Dicke model of 2 qubits with a direct dipole coupling

N = 2 qubits with Pauli matrices X, Y, Z couple to an untruncated mode through q = a + a† and y = ΣXᵢ/√N. In units of a's quantum,
H = a†a + 0.25ΣZᵢ + qy + 0.5y².
Enclose the ground energy E over all spin sectors, and ⟨q²⟩.

Bounds are rounded outwards (lower ones down, upper ones up), and product states' energies are rounded up. Gaps come from the printed numbers.

With |A|² = A†A, a†a = |a − a†|²/4 + q²/4 − 1/2, so the commuting coordinates x = (q, y) have the potential xᵀKx/4, with K = [1, 2; 2, 2]. The qubits' splitting is Δ = 0.5. If their total spin were an oscillator (Holstein–Primakoff), the squared frequencies would be the eigenvalues of diag(1, 0.5)(K + diag(0, 0.5)), so z² − 2.25z − 0.75 = 0 and z ≈ −0.295, 2.54. A negative root means that ⟨X⟩ = 0 is unstable at large N, so there is no estimate. A product state with ⟨X⟩ = 0.986, and each mode in its best Gaussian state, gives E ≤ −1.0416. Ritz's method on 243 permutation-symmetric states about ⟨X⟩ = 0 gives E ≤ −1.0617, a gain of C ≈ 0.0201.

From below, subtract |A|²/4 for one operator A on each mode and each qubit, as if the ground state were a Gaussian in x.
For a: A = (a − a†) + 0.93q + 1.84y. Its commutator leaves (0.93 − 1)/2 = −0.035.
For a qubit: A = −icY + 1.43(X − y/√2) + (0.34q + 0.78y)/√2. Its own X has the weight 1.43 + (0.78 − 1.43)/2 = 1.105, so c = 0.5/1.105 ≈ 0.45249 makes the commutator supply 0.25Z. In the sum over the group, Σ(X − y/√N)² = N − y² and its cross terms cancel, so the group costs 2(c² + 1.43²)/4 ≤ 1.1249.
Let W's rows be the linear forms in x that end each A. What is left of K is
K + diag(0, 1.43²) − WᵀW = [0.0195, 0.0236; 0.0236, 0.0509].
That is positive semidefinite, with the nonzero pivots 0.020, 0.022, so E ≥ −0.035 − 1.1249 = −1.1599.

With more digits, and with parts of W left out:
restriction | lower bound | gap/C | time
no x in the mode's A (adiabatic) | −1.543 | 24 | 9 ms
W diagonal | −1.672 | 30 | 9 ms
no q in the qubits' A | −1.208 | 7.3 | 9 ms
no y in the mode's A | −1.512 | 22 | 8 ms
no restriction | −1.1389 | 3.8 | 8 ms

Re-optimized squares give H + 0.05q² ≥ −0.7966 and H − 0.05q² ≥ −1.6577. Subtracting E ≤ −1.0617 and dividing shows 5.302 ≤ ⟨q²⟩ ≤ 11.92 in the ground state, where a's vacuum has 1.

With one thing changed, and C taken afresh in each row:
change | product state's ⟨X⟩ | its energy | oscillator estimate | E | gap/C
mode–qubit couplings × 0.25 | 0 | 0.0000 | −0.2046 | [−0.2191, −0.2160] | 0.014
× 0.5 | 0 | 0.000 | −0.252 | [−0.265, −0.252] | 0.052
× 0.75 | 0.917 | −0.224 | −0.390 | [−0.434, −0.405] | 0.16
× 1.5 | 0.998 | −3.5156 | unstable | [−3.5570, −3.5168] | 34
× 2 | 0.999 | −7.0073 | unstable | [−7.0316, −7.0086] | 18
each N × 4 | 0.975 | −4.222 | unstable | [−4.312, −4.240] | 4.0
each N × 20 | 0.97 | −21.219 | unstable | [−21.307, −21.239] | 3.4